Weighted Anderson clusters for a spin-(½, 1, ½) Heisenberg strip with three sites, one triangle and one square per cell

Each cell n ∈ ℤ has spins aₙ, bₙ and cₙ of lengths ½, 1 and ½ (ħ = 1), and

H = Σₙ [aₙ·bₙ + aₙ·cₙ + aₙ·aₙ₊₁ + bₙ·cₙ + cₙ·aₙ₊₂].

Bound the ground-state energy per cell, e, by sharing each coupling among its copies in a finite cluster, equally and then optimally.

Gaps come from the printed, rounded bounds.

If the translates of K add up to H, then e is at least K's lowest level. All bounds are verified and rounded outwards. On the consecutive sites c₁, a₂, b₂, c₂, a₃ (written c₁…a₃), equal shares give

K = a₂·b₂ + a₂·c₂ + a₂·a₃ + b₂·c₂ + c₁·a₃.

For total spin 0, with c₁ + a₂ and c₁ + a₂ + b₂ of lengths (1, 0), (0, 1) or (1, 1), the matrix is [[−1, −1/4, 3√2/4], [−1/4, −1, √2/4], [3√2/4, √2/4, −7/4]]. The sectors of K begin at −(7 + 2√3)/4 ≈ −2.61603 for total spin 0 (3 multiplets), −1.957 for 1 (6), −0.793 for 2 (4) and 1.75 for 3 (1). So e ≥ −2.617.

On b₁…a₃, equal shares give

K = a₂·b₂ + a₂·c₂ + a₂·a₃ + (1/2) (b₁·c₁ + b₂·c₂) + c₁·a₃.

The sectors of K begin at −1.914 for total spin 0 (6 multiplets), −2.2894 for 1 (13), −2.060 for 2 (11), −0.797 for 3 (5) and 1.75 for 4 (1). So e ≥ −2.290.

The lowest multiplet has ⟨b₁·c₁⟩ = −0.65 and ⟨b₂·c₂⟩ = −1.00. To first order, moving part of a positive coupling to a copy with a higher mean raises the level. Optimizing and rounding gives

K = a₂·b₂ + a₂·c₂ + a₂·a₃ + 0.65 b₁·c₁ + 0.35 b₂·c₂ + c₁·a₃.

The sectors of K begin at −1.944 for total spin 0, −2.2462 for 1, −2.244 for 2, −0.800 for 3 and 1.75 for 4. So e ≥ −2.247. This cluster's −2.246 in the table below uses the shares before rounding.

Matrix-product states of bond dimension χ give e ≤ −1.753 (χ = 2), −1.844 (χ = 4), −1.928 (χ = 8) and −1.942 (χ = 16 to 48). For 9 of the 17 clusters tried, picked by their results, the table has the lower bound with equal shares, that level's total spin, and the bound with optimized shares. A gap is the distance to −1.942 as a fraction of |e| ≈ 1.942.

cluster | spins | states | equal shares | total spin | gap | optimized | gap | time
c₁…a₃ | 5 | 48 | −2.617 | 0 | 35% | −2.617 | 35% | 0.01 s
b₁…a₃ | 6 | 144 | −2.290 | 1 | 18% | −2.246 | 16% | 0.02 s
a₁…a₃ | 7 | 288 | −2.265 | ½ | 17% | −2.097 | 8.0% | 0.09 s
c₁…a₄ | 8 | 576 | −2.117 | 1 | 9.0% | −2.005 | 3.2% | 0.1 s
a₁…b₃ | 8 | 864 | −2.159 | ½ | 11% | −2.052 | 5.7% | 0.09 s
b₁…c₃ | 8 | 864 | −2.210 | ½ | 14% | −2.141 | 10% | 0.07 s
b₁…a₄ | 9 | 1728 | −2.132 | 0 | 9.8% | −2.002 | 3.1% | 0.3 s
a₁…a₄ | 10 | 3456 | −2.104 | ½ | 8.3% | −1.984 | 2.2% | 0.6 s
c₁…a₅ | 11 | 6912 | −2.064 | 1 | 6.3% | −1.973 | 1.6% | 0.8 s

So −1.973 ≤ e ≤ −1.942. The lower bound comes from the row c₁…a₅, whose shares are listed below. Optimized, c₁…a₄ already beats the −2.064 of eleven spins with equal shares.

On c₁…a₅, the rounded shares below, listed from left to right, prove e ≥ −1.973. At the optimum, some state of the lowest level gives all copies of a term one mean. The means are uncertified.

term | copies' means at equal shares | new shares | common mean at the optimum | trial state
aₙ·bₙ | −0.92, −0.59, −0.76 | 0.09, 0.45, 0.46 | −0.800 | −0.828
aₙ·cₙ | 0.20, 0.08, 0.19 | 0.1, 0.46, 0.44 | 0.172 | 0.179
aₙ·aₙ₊₁ | −0.20, −0.11, −0.31 | 0.22, 0.51, 0.27 | −0.185 | −0.163
bₙ·cₙ | −0.92, −0.75, −1.00 | 0.33, 0.52, 0.15 | −0.902 | −0.920
cₙ·aₙ₊₂ | −0.48, −0.21, −0.41 | 0.21, 0.49, 0.3 | −0.256 | −0.210

Periodic rings have the uncertified energies per cell −1.9697 for 3 cells (inside [−1.973, −1.942]) and −1.9447 for 4 (inside).

With coupling J on cₙ·aₙ₊₂, the cluster b₁…a₃ has these rounded best shares. The upper bounds use χ ≤ 16.

J | equal-share bound | shares of bₙ·cₙ | e ≥ | e ≤
0.25 | −2.028 | 0.65, 0.35 | −2.025 | −1.859
0.5 | −2.085 | 0.65, 0.35 | −2.073 | −1.871
1.5 | −2.577 | 0.65, 0.35 | −2.505 | −2.080
2 | −2.903 | 0.65, 0.35 | −2.811 | −2.281